The one-dimensional exponential model of [He–H–H–H–He]³⁺

Four electrons on a continuous line repel by w(r) = exp(−r/3), in atomic units. Fixed nuclei of charges 2, 1, 1, 1 and 2 at x = −3.75, −1.75, 0.25, 2.25 and 3.75 attract each with v(x) = −2 exp(−|x + 3.75|/3) − exp(−|x + 1.75|/3) − exp(−|x − 0.25|/3) − exp(−|x − 2.25|/3) − 2 exp(−|x − 3.75|/3). E is the lowest singlet, and E′ the lowest triplet. Nuclear repulsion is not included.

Bounds, including those on v, orbital energies and Onsager's cost, are rounded outwards (lower ones down, upper ones up). Gaps and the percentage recovered come from the printed numbers.

Cutting the line at ±10 with Neumann conditions can only lower E, and v ≥ −0.404 outside. With one, two, three or four electrons out there, their repulsion dropped and the rest bounded as below, the energy is at least −7.799 − 0.404 = −8.203, −5.659 − 2 × 0.404 = −6.467, −3.042 − 3 × 0.404 = −4.254 or −4 × 0.404 = −1.616. So a lower bound for |x| < 10 holds on the whole line, up to −8.203.

At the nuclei, v(−3.75) = −2 − exp(−2/3) − exp(−4/3) − exp(−2) − 2 exp(−2.5) = −3.077, v(−1.75) = −2 exp(−2/3) − 1 − exp(−2/3) − exp(−4/3) − 2 exp(−11/6) = −3.124, v(0.25) = −2 exp(−4/3) − exp(−2/3) − 1 − exp(−2/3) − 2 exp(−7/6) = −3.177, v(2.25) = −2 exp(−2) − exp(−4/3) − exp(−2/3) − 1 − 2 exp(−0.5) = −3.261 and v(3.75) = −2 exp(−2.5) − exp(−11/6) − exp(−7/6) − exp(−0.5) − 2 = −3.242. Inside the cuts, orbitals 1 to 5 have energies of at least −3.042, −2.871, −2.631, −2.316, −1.975. Dropping w gives E ≥ −2 × 3.042 − 2 × 2.871 = −11.826.

Onsager: w is positive definite, so the four electrons with countercharges 0.8, 0.8, 0.5, 0.8 and 0.8 at −3.75, −1.75, 0.25, 2.25 and 3.75 have energy ≥ 0, self-terms included. In place of their repulsion, v becomes −1.2 exp(−|x + 3.75|/3) − 0.2 exp(−|x + 1.75|/3) − 0.5 exp(−|x − 0.25|/3) − 0.2 exp(−|x − 2.25|/3) − 1.2 exp(−|x − 3.75|/3), at a cost of ½(4 + 0.8² + 0.8² + 0.5² + 0.8² + 0.8²)w(0) + 0.64w(1.5) + 1.44w(2) + 0.4w(3.5) + 1.04w(4) + 0.64w(5.5) + 0.64w(6) + 0.64w(7.5) ≤ 5.173. The new levels inside the cuts give E ≥ −2 × 1.335 − 2 × 1.252 − 5.173 = −10.347, recovering 65% of w's effect (about 2.28).

A preliminary trial state gives E ≤ −9.54. Bazley's inequality w ≥ P[P(w + c)⁻¹P]⁻¹P − c holds for any projection P and shift c > 0. If P keeps the orbital products with energy under the cutoff −9.54 + 6c, all others stay at or above −9.54, and a finite matrix gives the bound. Projected singly, the pairs in the orbitals (1,1,2,2), even or odd under exchange, would trade means for harmonic means:
pair | number | ⟨w⟩ | 1/⟨1/(w + 0.05)⟩ − 0.05
(1,1) even | 1 | 0.596 | 0.494
(1,2) odd | 3 | 0.447 − 0.130 ≈ 0.317 | 0.259
(1,2) even | 1 | 0.447 + 0.130 ≈ 0.577 | 0.450
(2,2) even | 1 | 0.492 | 0.325
First order is about −11.826 + 0.596 + 3 × 0.317 + 0.577 + 0.492 ≈ −9.210. The cutoff −9.24 keeps 101 singlets and gives −9.549. The best trial state's main configurations in the first eight orbitals have these uncertified weights.
orbitals | energy | in that matrix's lowest state | in the best trial state
(1,1,2,2) | −2 × 3.042 − 2 × 2.871 = −11.826 | 0.5677 | 0.5678
(1,2,2,3) | −3.042 − 2 × 2.871 − 2.631 = −11.415 | 0.1763 | 0.1734
(1,1,2,3) | −2 × 3.042 − 2.871 − 2.631 = −11.586 | 0.0953 | 0.0952
(1,1,2,4) | −2 × 3.042 − 2.871 − 2.316 = −11.271 | 0.0941 | 0.0942
(1,2,2,5) | −3.042 − 2 × 2.871 − 1.975 = −10.759 | 0.0149 | 0.0151
(1,2,3,4) | −3.042 − 2.871 − 2.631 − 2.316 = −10.860 | 0.0121 | 0.0118
(1,2,3,3) | −3.042 − 2.871 − 2 × 2.631 = −11.175 | 0.0086 | 0.0086
all others | – | 0.0310 | 0.0339

Rayleigh–Ritz with walls at ±10 gives upper bounds, and gaps are relative to w's effect, 2.28.
c | cutoff | Neumann states | lower | upper | gap | time
0.05 | −9.24 | 101 | −9.5484 | −9.5422 | 0.27% | 50 ms
0.2 | −8.34 | 253 | −9.5460 | −9.5431 | 0.13% | 90 ms
0.5 | −6.54 | 993 | −9.5446 | −9.5435 | 0.048% | 0.55 s
At the fixed cutoff −8.34, c = 0.01 gives −9.5470, c = 0.1 gives −9.5464, c = 0.2 gives −9.5460 and c = 0.22 gives only the omitted states' −8.34 − 6 × 0.22 = −9.66. Altogether −9.5446 ≤ E ≤ −9.5435.

The same method encloses the other state.
state | bound without w (inside the cuts) | main orbitals and weight | lower | upper | minus E
lowest triplet | −11.586 | (1,1,2,3), 62% | −9.36188 | −9.36108 | [0.18162, 0.18352]

Moving the five nuclei gives:
spacings | nuclear repulsion | that plus E | E′ − E
1, 1, 1, 0.5 | 10.1630 | [−2.7828, −2.7815] | [0.4809, 0.4838]
1.5, 1.5, 1.5, 1 | 7.4450 | [−3.5990, −3.5975] | [0.2926, 0.2961]
2, 2, 2, 1.5 | 5.599098 | [−3.9456, −3.9444] | [0.18162, 0.18352]
2.5, 2.5, 2.5, 2 | 4.3048 | [−4.1135, −4.1119] | [0.1087, 0.1123]
3.5, 3.5, 3.5, 3 | 2.6776 | [−4.2455, −4.2438] | [0.0390, 0.0425]
The total falls at each step outwards.